A ladder of bounds on the lowest ¹A′, ³A′ and ³A″ levels of BH₂⁵⁺ (isosceles triangle with apex angle 90°, R = 0.6 bohr)

Two electrons move in the continuum around fixed nuclei: B and H(2) are each a distance R from H(1), at an angle of 90°, where R = 0.6. In atomic units Ĥ = h₁ + h₂ + 1/r₁₂, with h = −∇²/2 − 5/r_B − 1/r_H(1) − 1/r_H(2). Energies omit the nuclear repulsion, 1/0.6 + 5/0.6 + 5/0.8485 ≈ 15.893. The point group is Cs, with B at (0.19, 0, 0), H(1) at (−0.34, −0.27, 0) and H(2) at (−0.61, 0.27, 0). In each of the sectors ¹A′ (totally symmetric), ³A′ and ³A″ (transforming like z), the levels are E₀ ≤ E₁ ≤ …, with each multiplet counted once. Enclose E₀.

Bounds are rounded outwards (lower ones and ρ down, upper ones up). Percentage gaps come from the printed numbers.

The simplest bound unites the centres. With the hydrogen-like g_A = −∇²/2 − 7/r_A, h = (5/7)g_B + (1/7)g_H(1) + (1/7)g_H(2), so dropping the repulsion and filling each g's shells gives at least −49 for singlets (1s²) and −30.625 for triplets (1s 2s). The states of h below −2 are counted by the eigenvalues above 1 of its Birman–Schwinger kernel. Expanding that in 1518 Sturmians, with a bound on the rest, shows that eigenvalue number 15 is at most 0.904, so there are only 14: 10×a′ + 4×a″. Gaussian orbitals |i⟩ approximate those, and 9×a′ + 4×a″ more allow for correlation. Bounds on their residuals prove h ≥ Σ eᵢ|i⟩⟨i| − 2(1 − P), where P projects on all 27. These are the main ones used below, with their radius about the centre of charge, their mean inverse distance from each kind of centre (which shows where they sit) and their e:

orbital | √⟨r²⟩ | ⟨1/r_B⟩ | ⟨1/r_H(1)⟩ | ⟨1/r_H(2)⟩ | e
1a′ | 0.384 | 4.98 | 1.73 | 1.22 | −15.384
2a′ | 0.797 | 1.61 | 2.04 | 1.89 | −6.531
3a′ | 0.909 | 1.43 | 1.35 | 1.17 | −5.354
1a″ | 0.931 | 1.42 | 1.19 | 1.01 | −5.164
4a′ | 1.2 | 1.38 | 0.88 | 0.73 | −4.647
5a′ | 1.6 | 0.86 | 0.88 | 1.01 | −2.927
2a″ | 1.6 | 0.77 | 0.77 | 0.79 | −2.731
3a″ | 1.7 | 0.72 | 0.71 | 0.66 | −2.600
4a″ | 2.1 | 0.68 | 0.61 | 0.55 | −2.434

¹A′ has 19·20/2 (a′⊗a′) + 8·9/2 (a″⊗a″) = 226 configurations. ³A′ has 19·18/2 (a′⊗a′) + 8·7/2 (a″⊗a″) = 199 configurations. ³A″ has 19·8 (a′⊗a″) = 152 configurations. Without repulsion a configuration has its bare energy, the sum of its e. A state with an electron outside P is only known to lie above −15.384 − 2 = −17.384, a ceiling on every bound from these orbitals. Bazley's projection restores part of the repulsion: by Cauchy–Schwarz, 1/r₁₂ is at least the operator that is (Q r₁₂ Q)⁻¹ on a set Q of configurations and 0 elsewhere, so that replacement lowers every level.

Alone in Q, a configuration is lifted by 1/⟨r₁₂⟩, which is less than its true ⟨1/r₁₂⟩, while the others stay at their bare energies. The lowest few are:

sector | configuration | bare | ⟨r₁₂⟩ | bare + 1/⟨r₁₂⟩ | ⟨1/r₁₂⟩
¹A′ | (1a′)² | −15.384 − 15.384 = −30.768 | 0.4377 | −28.48 | 3.12
¹A′ | 1a′ 2a′ | −15.384 − 6.531 = −21.915 | 0.8402 | −20.72 | 1.63
¹A′ | 1a′ 3a′ | −15.384 − 5.354 = −20.738 | 0.8710 | −19.59 | 1.50
¹A′ | 1a′ 4a′ | −15.384 − 4.647 = −20.031 | 1.071 | −19.10 | 1.31
³A′ | 1a′ 2a′ | −15.384 − 6.531 = −21.915 | 0.9148 | −20.82 | 1.28
³A′ | 1a′ 3a′ | −15.384 − 5.354 = −20.738 | 0.9388 | −19.67 | 1.27
³A′ | 1a′ 4a′ | −15.384 − 4.647 = −20.031 | 1.100 | −19.12 | 1.08
³A′ | 1a′ 5a′ | −15.384 − 2.927 = −18.311 | 1.561 | −17.67 | 0.797
³A″ | 1a′ 1a″ | −15.384 − 5.164 = −20.548 | 0.9479 | −19.49 | 1.26
³A″ | 1a′ 2a″ | −15.384 − 2.731 = −18.115 | 1.578 | −17.48 | 0.756
³A″ | 1a′ 3a″ | −15.384 − 2.600 = −17.984 | 1.625 | −17.37 | 0.720
³A″ | 1a′ 4a″ | −15.384 − 2.434 = −17.818 | 2.005 | −17.32 | 0.635

With Q made of all configurations of the lowest orbitals (8.9 s in all), each sector's first two levels are bounded as follows:

orbitals | size of Q in ¹A′ | E₀ ≥ | E₁ ≥ | size of Q in ³A′ | E₀ ≥ | E₁ ≥ | size of Q in ³A″ | E₀ ≥ | E₁ ≥
1 | 1 | −28.484 | −21.915 | 0 | −21.915 | −20.738 | 0 | −20.548 | −18.115
2 | 3 | −28.437 | −20.738 | 1 | −20.822 | −20.738 | 0 | −20.548 | −18.115
3 | 6 | −28.433 | −20.685 | 3 | −20.822 | −20.031 | 0 | −20.548 | −18.115
4 | 7 | −28.429 | −20.684 | 3 | −20.822 | −20.031 | 3 | −19.491 | −18.115
6 | 16 | −28.376 | −20.653 | 10 | −20.794 | −19.661 | 5 | −19.484 | −18.115
9 | 31 | −28.368 | −20.629 | 22 | −20.780 | −19.656 | 14 | −19.476 | −17.984
14 | 65 | −28.353 | −20.627 | 51 | −20.777 | −19.624 | 40 | −19.444 | −17.474
20 | 126 | −28.278 | −20.548 | 106 | −20.733 | −19.582 | 84 | −19.400 | −17.423
27 | 226 | −28.005 | −20.456 | 199 | −20.690 | −19.535 | 152 | −19.356 | −17.419

For a normalized ψ of K symmetrized correlated Gaussians, λ = ⟨Ĥ⟩ is an upper bound and r = (Ĥ − λ)ψ is the residual. If λ < ρ ≤ E₁, then (Ĥ − E₀)(Ĥ − ρ) ≥ 0, which gives Temple's E₀ ≥ λ − ‖r‖²/(ρ − λ). Even with half its kinetic energy, h is certified to stay above −29. So with T the electrons' kinetic energy and any s > 0, Ĥ + c ≥ (T + s)/2 for c = 58 + s/2. Dividing the product by Ĥ + c discounts the residual's short wavelengths, and gives the weighted bound E₀ ≥ λ − μ(ρ + c)/(ρ − λ) for a certified μ ≥ 2⟨r|(T + s)⁻¹|r⟩. Both norms are rounded up far enough to cover the rounding of λ.

¹A′ has ρ = −20.456, s = 20 and c = 68:

K | λ | ‖r‖² | μ | Temple's bound | weighted bound | seconds
4 | −27.649 | 205 | 0.310 | −56.2 | −29.699 | 0.06
8 | −27.775 | 98.1 | 0.0580 | −41.2 | −28.152 | 0.1
16 | −27.7968 | 55.3 | 0.0124 | −35.34 | −27.8772 | 0.3
32 | −27.8016 | 21.6 | 0.00163 | −30.75 | −27.8122 | 0.6
64 | −27.802283 | 8.48 | 0.000148 | −28.96 | −27.803241 | 1.9
128 | −27.8023383 | 3.47 | 1.35×10⁻⁵ | −28.275 | −27.8024257 | 6.2
256 | −27.8023425 | 2.35 | 2.36×10⁻⁶ | −28.123 | −27.8023578 | 24

In the last row ρ − λ = 7.3463425, so the weighted bound subtracts 2.36×10⁻⁶·47.544/7.3463425 ≤ 0.0000153.

³A′ has ρ = −19.535, s = 20 and c = 68:

K | λ | ‖r‖² | μ | Temple's bound | weighted bound | seconds
4 | −20.319 | 148 | 0.417 | −209.1 | −46.097 | 0.05
8 | −20.561 | 92.6 | 0.181 | −110.9 | −29.111 | 0.2
16 | −20.648 | 57.9 | 0.0494 | −72.7 | −22.800 | 0.4
32 | −20.669 | 25.8 | 0.00921 | −43.5 | −21.063 | 0.8
64 | −20.6740 | 11.8 | 0.00114 | −31.1 | −20.7226 | 2.0
128 | −20.67448 | 4.65 | 0.000128 | −24.76 | −20.67993 | 6.2
256 | −20.67453 | 2.89 | 2.44×10⁻⁵ | −23.22 | −20.67557 | 31

In the last row ρ − λ = 1.13953, so the weighted bound subtracts 2.44×10⁻⁵·48.465/1.13953 ≤ 0.00104.

³A″ has ρ = −17.419, s = 20 and c = 68:

K | λ | ‖r‖² | μ | Temple's bound | weighted bound | seconds
4 | −19.202 | 125 | 0.235 | −89.4 | −25.869 | 0.1
8 | −19.306 | 75.6 | 0.0581 | −59.4 | −20.864 | 0.2
16 | −19.336 | 31.0 | 0.00982 | −35.6 | −19.596 | 0.5
32 | −19.3410 | 17.5 | 0.00207 | −28.45 | −19.3955 | 1.2
64 | −19.3419 | 7.40 | 0.000462 | −23.20 | −19.3541 | 3.1
128 | −19.34208 | 5.83 | 0.000106 | −22.38 | −19.34487 | 11
256 | −19.342122 | 2.61 | 2.97×10⁻⁵ | −20.70 | −19.342904 | 40

In the last row ρ − λ = 1.923122, so the weighted bound subtracts 2.97×10⁻⁵·50.581/1.923122 ≤ 0.000782.

Here are the lower bounds together. In brackets is each one's gap to the best upper bound, relative to the ionization energy (the ion's ground energy, from a separate trial function, less this level's upper bound: −15.383 + 27.802 = 12.419 for ¹A′, −15.383 + 20.674 = 5.291 for ³A′, −15.383 + 19.342 = 3.959 for ³A″).

method | ¹A′ | ³A′ | ³A″
united centres | −49 (171%) | −30.625 (188%) | −30.625 (285%)
bare | −30.768 (24%) | −21.915 (23%) | −20.548 (30%)
Bazley, one configuration | −28.484 (5.5%) | −20.822 (2.8%) | −19.493 (3.8%)
Bazley, 27 orbitals | −28.005 (1.6%) | −20.690 (0.29%) | −19.356 (0.35%)
Temple | −28.123 (2.6%) | −23.22 (48%) | −20.70 (34%)
weighted | −27.8023578 (0.00012%) | −20.67557 (0.020%) | −19.342904 (0.020%)
E₀ ∈ | [−27.8023578, −27.8023425] | [−20.67557, −20.67453] | [−19.342904, −19.342122]

³A′ − ¹A′ is in [7.1267725, 7.1278278], and the first row whose bound on ³A′ proves that order is "bare". ³A″ − ¹A′ is in [8.4594385, 8.4602358], and the first row whose bound on ³A″ proves that order is "bare". Adding at least 15.892 for the centres puts ¹A′ above −11.911, at least 10.061 above separated ground-state B³⁺ + H⁺ + H⁺ (at most −(5 − 5/16)² ≤ −21.972, by a screened 1s² trial function). Adding at least 15.892 for the centres puts ³A′ above −4.784, at least 8.216 above separated ground-state B⁴⁺ + H + H⁺ (−25/2 − 1/2 = −13). The lowest triplet is ³A′, as the same methods give ³A″ ≥ −19.342904. The last trial functions have these means, which are not bounds (Σ runs over the electrons, and equivalent centres are averaged):

state | kinetic energy | r₁₂ | 1/r₁₂ | Σ1/r_B | Σ1/r_H(1) | Σ1/r_H(2)
¹A′ | 22.042 | 0.481 | 2.812 | 9.345 | 3.479 | 2.450
³A′ | 17.101 | 0.977 | 1.197 | 6.449 | 3.640 | 3.087
³A″ | 15.615 | 1.04 | 1.146 | 6.215 | 2.842 | 2.184